Bounds from concavity in the Kondo lattice model on the diamond chain at n = 2/3

Spin-½ electrons move on an infinite one-dimensional lattice with sites A, B and C in each cell. Each site i also has a localized spin ½, labelled i′. Each cell's bonds, with the far end's cell offset in brackets, are A–B, A–C, B–A(1), C–A(1). Coordination numbers are 4 for A, and 2 for B and C.

  H = −Σ_bonds t T_ij + Σ_sites J_K S_i·S_i′,

with T_ij = Σ_σ (c†_iσ c_jσ + h.c.), n_i = n_i↑ + n_i↓ and S_i the spin at i. Here t = 1 and J_K = −4. There are n = 2/3 electrons per site, or 2 per cell, and e is the ground-state energy per site. What do energy bounds at other values of J_K prove about w = ⟨∂H/∂J_K⟩ per site, in any ground state at J_K = −4?

Bounds on e and w are rounded outwards (lower ones down, upper ones up). Gaps come from the printed numbers.

Here w = (1/3)⟨S_i·S_i′ on A⟩ + (2/3)⟨S_i·S_i′ on B and C⟩, averaged over equivalent terms. The ground state at J_K = −4 is a trial state at any other J_K, so e(J_K) ≤ e(−4) + (J_K + 4)w. A lower bound at a larger J_K therefore limits w from below, and one at a smaller J_K from above.

Lower bounds come from Anderson's argument. In a symmetry-averaged state equivalent terms have equal means, so one cell of H − μ Σ n_i has the same mean as any cluster operator h with the same total coefficient for each type of term. That mean is at least the lowest level of h over all particle numbers. The equivalent sites are B ~ C. The coefficients are optimized on the sites A0 B0 A1, and then on A0 B0 C0 A1 B1, there with T_ij and S_i·S_j allowed on further pairs, in 7 s a point. Sites are named by position, so B1 is site B of cell 1. Upper bounds are from matrix-product states of bond dimension up to 56. The gap between the two is given relative to the energy that the upper bound gains over uncorrelated sites, filled at random so as to minimize just the on-site terms.

At J_K = −4, with sites numbered from 1 as listed, the coefficients on three sites, at μ = −1.48, round to
  h = −4(T_12 + T_23)/2 − 4(S_1·S_1′ + S_3·S_3′)/2 − 8 S_2·S_2′ + 1.48(n_1 + n_3)/2 + 2.96 n_2.
With 0, 1, 2, … electrons the lowest levels are about 0.00, −2.25, −3.179, −2.81, −1.61, 2.39, 8.88. The proved minimum gives e ≥ [−3.1792 − 1.48 × 2]/3 ≥ −2.047.

At J_K = −8, the coefficients on three sites, at μ = −1.96, round to
  h = −4(T_12 + T_23)/2 − 8(S_1·S_1′ + S_3·S_3′)/2 − 16 S_2·S_2′ + 1.96(n_1 + n_3)/2 + 3.92 n_2.
The levels are about 0.00, −2.88, −3.696, −3.37, −1.48, 2.71, 11.76. The proved minimum gives e ≥ [−3.6958 − 1.96 × 2]/3 ≥ −2.539.

The table's other lower bounds, including all those on 5 sites, come from separate certificates that are not shown. Unless stated otherwise, what follows uses the better lower bound in each row.
J_K | lower bound, 3 sites | lower bound, 5 sites | upper bound | uncorrelated sites | gap
−16 | −3.713 | −3.444 | – | – | –
−12 | −3.108 | −2.820 | – | – | –
−8 | −2.539 | −2.224 | −2.100 | −1.333 | 16%
−6 | −2.279 | −1.946 | – | – | –
−4 | −2.047 | −1.690 | −1.544 | −0.667 | 17%
−3 | −1.947 | −1.574 | – | – | –
−2 | −1.863 | −1.470 | −1.320 | −0.333 | 15%
−1 | −1.803 | −1.384 | – | – | –
0 | −1.778 | −1.334 | – | – | –

The chords from J_K = −4 are:
  to −16: w ≤ (−1.544 + 3.444)/12 ≤ 0.159
  to −12: w ≤ (−1.544 + 2.820)/8 ≤ 0.160
  to −8: w ≤ (−1.544 + 2.224)/4 ≤ 0.170
  to −6: w ≤ (−1.544 + 1.946)/2 ≤ 0.201
  to −3: w ≥ (−1.574 + 1.544) ≥ −0.030
  to −2: w ≥ (−1.470 + 1.544)/2 ≥ 0.037
  to −1: w ≥ (−1.384 + 1.544)/3 ≥ 0.053
  to 0: w ≥ (−1.334 + 1.544)/4 ≥ 0.052
So 0.053 ≤ w ≤ 0.159, from J_K = −1 and −16. The trial state has 0.125 (uncertified). With three sites the range is −0.059 to 0.181. The short chord to −3 is not the best, and over so small a step the gap 0.146 amounts to 0.15 in w.

At J_K = −8 the best chords go to −3 and −16: w ≥ (−1.574 + 2.100)/5 ≥ 0.105 and w ≤ (−2.100 + 3.444)/8 ≤ 0.168, against 0.149 in the trial state.
At J_K = −2 the best chords go to 0 and −12: w ≥ (−1.334 + 1.320)/2 ≥ −0.007 and w ≤ (−1.320 + 2.820)/10 ≤ 0.150, against 0.095 in the trial state.
These two ranges overlap, so they do not prove that w changes at all. Concavity also fills in the table: e(−3.5) is at least the average of −1.690 and −1.574, so at least −1.632, and at most −1.544 + 0.5 × (0.159) ≤ −1.464.